Temple and Schur bounds for Mn₃Fe as an open chain of 4

Sites 1, 2, 4 are Mn²⁺ (s = 5/2); site 3 is Fe³⁺ (s = 5/2). H = Σ J Sᵢ·Sⱼ over 3 bonds (model values, cm⁻¹):
J = 11 on 2–3
J = 10 on 3–4
J = 2 on 1–2
Bound E(S), the lowest energy of total spin S, and find the ground state's spin.

Bounds are rounded outwards (lower ones down, upper ones up), and the squared elements w and the terms of Schur's sum are rounded up. Errors and differences come from the printed numbers.

With S(…) summing spins, H is H₀ = 10 S(2,4)·S₃ plus V = 2 S₁·S₂ + S₂·S₃. If S(2,4) and S(2,3,4) have spins a and b, H₀ has Kambe's levels ε = −5 a(a+1) + 5 b(b+1) − 43.75. Piece by piece,
  S₂·S(1,3) ≥ −(5/2)×(5 + 1) = −15
  S₁·S₂ ≥ −(5/2)×(5/2 + 1) = −8.75
Pairs in several pieces get their full J: 2×1 = 2 on 1–2. So V ≥ −15 − 8.75 = −23.75.

By Weyl, a sector's nth level is at least its nth ε − 23.75; ρ is this bound for n = 2. Its first Kambe state has ⟨H⟩ = η ≥ E, where each bond of V adds J × projection factors × the dot product of the groups it joins. V's squared elements w to other states follow from 6j symbols, and only nonzero ones are listed. Temple gives E ≥ η − Σw/(ρ − η) if η < ρ. The Schur complement gives E ≥ L if L < ρ and Σ w/(ε − 23.75 − L) ≤ η − L.

S = 0, 6 multiplets: (a, b) = (5, 5/2) at ε = −150, (4, 5/2) at −100, (3, 5/2) at −60, (2, 5/2) at −30, …
  η = −150 + 2×(6/7)×(−35/4) + 1×(1/2)×(−15) = −172.5, and ρ = −123.75.
  To (4, 5/2) at −100: w = (2 − 1)²×275/144 < 1.91
  Temple: E ≥ −172.5 − 1.91/48.75 ≥ −172.5392.
  Schur: L = −172.5392 works, as 1.91/48.7892 ≤ 0.03915 ≤ 0.0392.

S = 1, 15 multiplets: (a, b) = (5, 5/2) at ε = −150, (4, 3/2) at −125, (5, 7/2) at −115, (4, 5/2) at −100, …
  η = −150 + 2×(6/7)×(−31/4) + 1×(1/2)×(−15) = −2391/14, between −170.78572 and −170.78571, and ρ = −148.75.
  To (4, 3/2) at −125: w = 2²×77/54 < 5.704
  To (5, 7/2) at −115: w = 2²×75/98 < 3.062
  To (4, 5/2) at −100: w = (31×2 − 35×1)²×11/7056 < 1.137
  To (4, 7/2) at −65: w = 2²×25/2646 < 0.0378
  Temple: E ≥ −170.78572 − 9.9408/22.03571 ≥ −171.2369.
  Schur: L = −171.1592 works, as 5.704/22.4092 + 3.062/32.4092 + 1.137/47.4092 + 0.0378/82.4092 ≤ 0.25454 + 0.09448 + 0.02399 + 0.00046 = 0.37347 ≤ 0.37348.

S = 2, 21 multiplets: (a, b) = (5, 5/2) at ε = −150, (4, 3/2) at −125, (5, 7/2) at −115, (3, 1/2) at −100, …
  η = −150 + 2×(6/7)×(−23/4) + 1×(1/2)×(−15) = −2343/14, between −167.357143 and −167.357142, and ρ = −148.75.
  To (4, 3/2) at −125: w = 2²×11/3 < 14.667
  To (5, 7/2) at −115: w = 2²×405/196 < 8.2654
  To (4, 5/2) at −100: w = (23×2 − 35×1)²×11/7056 < 0.18864
  To (4, 7/2) at −65: w = 2²×5/196 < 0.10205
  Temple: E ≥ −167.357143 − 23.22309/18.607142 ≥ −168.6053.
  Schur: L = −168.3884 works, as 14.667/19.6384 + 8.2654/29.6384 + 0.18864/44.6384 + 0.10205/79.6384 ≤ 0.746854 + 0.278875 + 0.004226 + 0.001282 = 1.031237 ≤ 1.031257.

S = 3, 24 multiplets: (a, b) = (5, 5/2) at ε = −150, (4, 3/2) at −125, (5, 7/2) at −115, (3, 1/2) at −100, …
  η = −150 + 2×(6/7)×(−11/4) + 1×(1/2)×(−15) = −2271/14, between −162.214286 and −162.214285, and ρ = −148.75.
  To (4, 3/2) at −125: w = 2²×11/2 = 22
  To (5, 7/2) at −115: w = 2²×675/196 < 13.776
  To (4, 5/2) at −100: w = (11×2 − 35×1)²×11/7056 < 0.26347
  To (4, 7/2) at −65: w = 2²×25/588 < 0.17007
  Temple: E ≥ −162.214286 − 36.20954/13.464285 ≥ −164.9036.
  Schur: L = −164.1895 works, as 22/15.4395 + 13.776/25.4395 + 0.26347/40.4395 + 0.17007/75.4395 ≤ 1.424917 + 0.541521 + 0.006516 + 0.002255 = 1.975209 ≤ 1.975214.

Diagonalization certifies −172.533229 ≤ E(0) ≤ −172.533228. Errors from that upper end, relative to η − E ≈ −172.5 + 172.533228 = 0.033228, with Schur and Ritz keeping the lowest Kambe states exactly:
  Weyl: ≥ −173.75 (3662%)
  Temple: ≥ −172.5392 (18%)
  1 state: ≥ −172.5392 (18%), ≤ −172.5 (100%)
  2 states: ≥ −172.533235 (0.021%), ≤ −172.533193 (0.11%)
Second-order perturbation theory, −172.5 − 1.91/50 ≈ −172.5382, is too low by 15% of η − E.

For other spins Weyl gives E(4) ≥ −173.75 from (5, 5/2), E(5) ≥ −173.75 from (5, 5/2), E(6) ≥ −138.75 from (5, 7/2), and no less for the rest. Schur improves that to E(4) ≥ −158.4151 and E(5) ≥ −148.6348. So S = 0 is lowest, by between −171.1592 + 172.533228 = 1.374028 and −170.78571 + 172.533229 = 1.747519 cm⁻¹.